Weighted clusters for the spin-1 bilinear-biquadratic model on the bilayer triangular lattice, J = (1, 0.4), b = −0.5

Spins 1 sit on the infinite bilayer triangular lattice. Its 2D cell has two sites (A1, A2), and A1(1,0) is A1 shifted by (1,0) cells. Each cell's seven bonds form two symmetry classes:
class 1, J₁ = 1: A1–A1(1,0), A1–A1(0,1), A1–A1(1,−1), A2–A2(1,0), A2–A2(0,1), A2–A2(1,−1) (in a layer, making separate nets)
class 2, J₂ = 0.4: A1–A2 (rungs, making dimers)
H = Σ J [Sᵢ·Sⱼ + b (Sᵢ·Sⱼ)²] counts each bond once, with b = −0.5 and ħ = 1. Bound the ground-state energy per site, e.

Bounds are rounded outwards (lower ones down, upper ones up), and a tiny safety margin can shift even round values. Gaps and percentages come from the printed numbers.

Let c₁, c₂ be the means of ⟨S·S⟩ over each class and q₁, q₂ those of ⟨(S·S)²⟩ over each class. Then e = 3c₁ + 0.2 c₂ − 1.5 q₁ − 0.1 q₂. One bond has S·S = −2, −1, 1 at total spin 0, 1, 2, with levels −4, −1.5, 0.5 in class 1; −1.6, −0.6, 0.2 in class 2. Term by term, e ≥ −3 × 4 − (1/2) × 1.6 = −12.8000.

Any state bounds e from above. These repeat a unit along the given cell vectors, perhaps with commuting or disjoint gates on top, so that interval arithmetic can evaluate them on the infinite lattice.
optimized unit | repeated by | e ≤
six unentangled spins | (1,1) (1,−2) | −4.2929
two 9-site clusters | (3,0) (0,3) | −4.5431
two 9-site clusters joined by six 3-site gates | (3,0) (0,3) | −4.6576

For Anderson's cluster bound, spread one cell's total couplings, 6 for c₁, 0.4 for c₂, −3 for q₁ and −0.2 for q₂, over the matching terms in a cluster, to make an operator W. Averaged over its symmetry copies, ⟨W⟩ = 2e in the ground state, so e ≥ λ/2 for its lowest eigenvalue λ. The weights can be tuned, and other terms added with weights that cancel over equivalent places, since neither changes that average. These are six of 30 clusters tried with tuned weights, each the best trade-off of bound and simplicity in its size range, except III, picked as a weaker contrast:
I, a class-1 triangle with one of its twelve neighbours: A1, A1(1,0), A1(0,1), A2(1,0)
II, a class-1 bond with three of its ten neighbours: A1, A1(1,0), A2, A1(0,1), A1(1,−1)
III, a class-1 triangle with three of its twelve neighbours: A1, A1(1,0), A1(0,1), A2, A2(1,0), A2(0,1)
IV, A1 with six of its seven neighbours: A1, A1(−1,0), A1(0,−1), A1(−1,1), A1(0,1), A1(1,−1), A2
V, A1 with its seven neighbours: A1, A2, A1(1,0), A1(−1,0), A1(0,1), A1(0,−1), A1(1,−1), A1(−1,1)
VI, a class-1 bond with eight of its ten neighbours: A1, A1(1,0), A1(0,1), A1(1,−1), A1(0,−1), A1(−1,1), A1(−1,0), A2, A1(1,1), A1(2,−1)

The table has certified lower bounds on e, with the number of free weights in brackets. The gap is from a row's best bound to the best trial state's energy, relative to 2.5243, that state's depth below the infinite-temperature energy −32/15.
cluster | sites | bonds by class | equal weights | tuned weights | added pair terms | added four-site terms | gap | seconds
I | 4 | 3+1 | −6.5166 | −6.4001 (2) | none free | none free | 69% | <0.1
II | 5 | 5+1 | −6.9825 | −6.1602 (4) | −6.1572 (6) | −6.1563 (7) | 59% | 0.1
III | 6 | 6+3 | −6.2851 | none free | none free | none free | 64% | <0.1
IV | 7 | 9+1 | −6.3475 | −5.3767 (8) | −5.3626 (16) | −5.3009 (47) | 25% | 0.7
V | 8 | 12+1 | −6.0525 | −5.1745 (2) | none free | none free | 20% | 0.3
VI | 10 | 16+1 | −5.9256 | −5.1593 (16) | −5.1395 (40) | not run | 19% | 44
On VI, tuned weights close 60% of the gap from −5.9256 and added pair terms 1.6%. The 5 sites of II beat the 6 of III by 0.1288.

Number the sites of V from 1 to 8. Each row's terms share its weight evenly.
for | terms | equal weight | mean in a ground state of that W | tuned weight
c₁ | 1–3, 1–4, 1–5, 1–6, 1–7, 1–8 | 3 | −0.058 | 3.79
c₁ | 3–5, 3–7, 4–6, 4–8, 5–8, 6–7 | 3 | −1.321 | 2.21
c₂ | 1–2 | 0.4 | −1.655 | 0.4
q₁ | 1–3, 1–4, 1–5, 1–6, 1–7, 1–8 | −1.5 | 1.665 | −3.26
q₁ | 3–5, 3–7, 4–6, 4–8, 5–8, 6–7 | −1.5 | 2.719 | 0.26
q₂ | 1–2 | −0.2 | 3.655 | −0.2
Equal weights let c₁ be −1.321 on 3–5 but −0.058 on the equivalent 1–3. Tuning gives these two terms the weights 0.37 and 0.63, and both means become −0.567 in a mixture of the tuned W's lowest states. For total Sᶻ = 0, 1, 2, 3, 4, W's lowest levels are −10.3509, −10.3509, −10.3509, −10.3458, −10.3458, and no other sector goes below the least of them. With these rounded weights, interval Cholesky factorization proves W ≥ −10.3510, so e ≥ −5.1755. The table's −5.1745 comes from a separate certificate, with the weights tuned to seven decimals.

The best lower bound is the table's entry for VI with added pair terms, whose certificate isn't printed. So −5.1395 ≤ e ≤ −4.6576, which is 0.3647 to 0.8466 below the unentangled state's −4.2929.
uncertified mean | optimum of cluster VI | best trial state | difference × coefficient in e
c₁ | −0.5576 | −0.5331 | 0.0735
c₂ | −0.8064 | −0.7097 | 0.0193
q₁ | 2.0677 | 1.8227 | 0.3675
q₂ | 2.0382 | 1.8235 | 0.0215
The last column adds up to 0.4818, which differs from cluster VI's gap of 0.4819 owing to rounding.

Retuning cluster V, without added terms, at other values of b gives these bounds, beside its uncertified means:
b | e ≥ | c₁ | c₂ | q₁ | q₂
−1.1 | −9.3169 | −0.48 | −0.46 | 2.23 | 1.85
−0.9 | −7.9107 | −0.50 | −0.52 | 2.21 | 1.86
−0.7 | −6.5253 | −0.53 | −0.64 | 2.16 | 1.89
−0.3 | −3.8918 | −0.62 | −0.99 | 1.90 | 2.07
−0.1 | −2.7408 | −0.66 | −1.05 | 1.69 | 2.07
0.3 | −0.7433 | −0.65 | −0.85 | 1.41 | 1.84
Used as a trial state at another b, the original ground state has energy e + (3q₁ + 0.2 q₂)(b + 0.5), which can't be below that row's bound. Since e ≤ −4.6576, b = 0.3 gives 3q₁ + 0.2 q₂ ≥ (−0.7433 + 4.6576)/0.8 ≥ 4.892 and b = −1.1 gives 3q₁ + 0.2 q₂ ≤ (−9.3169 + 4.6576)/(−0.6) ≤ 7.766.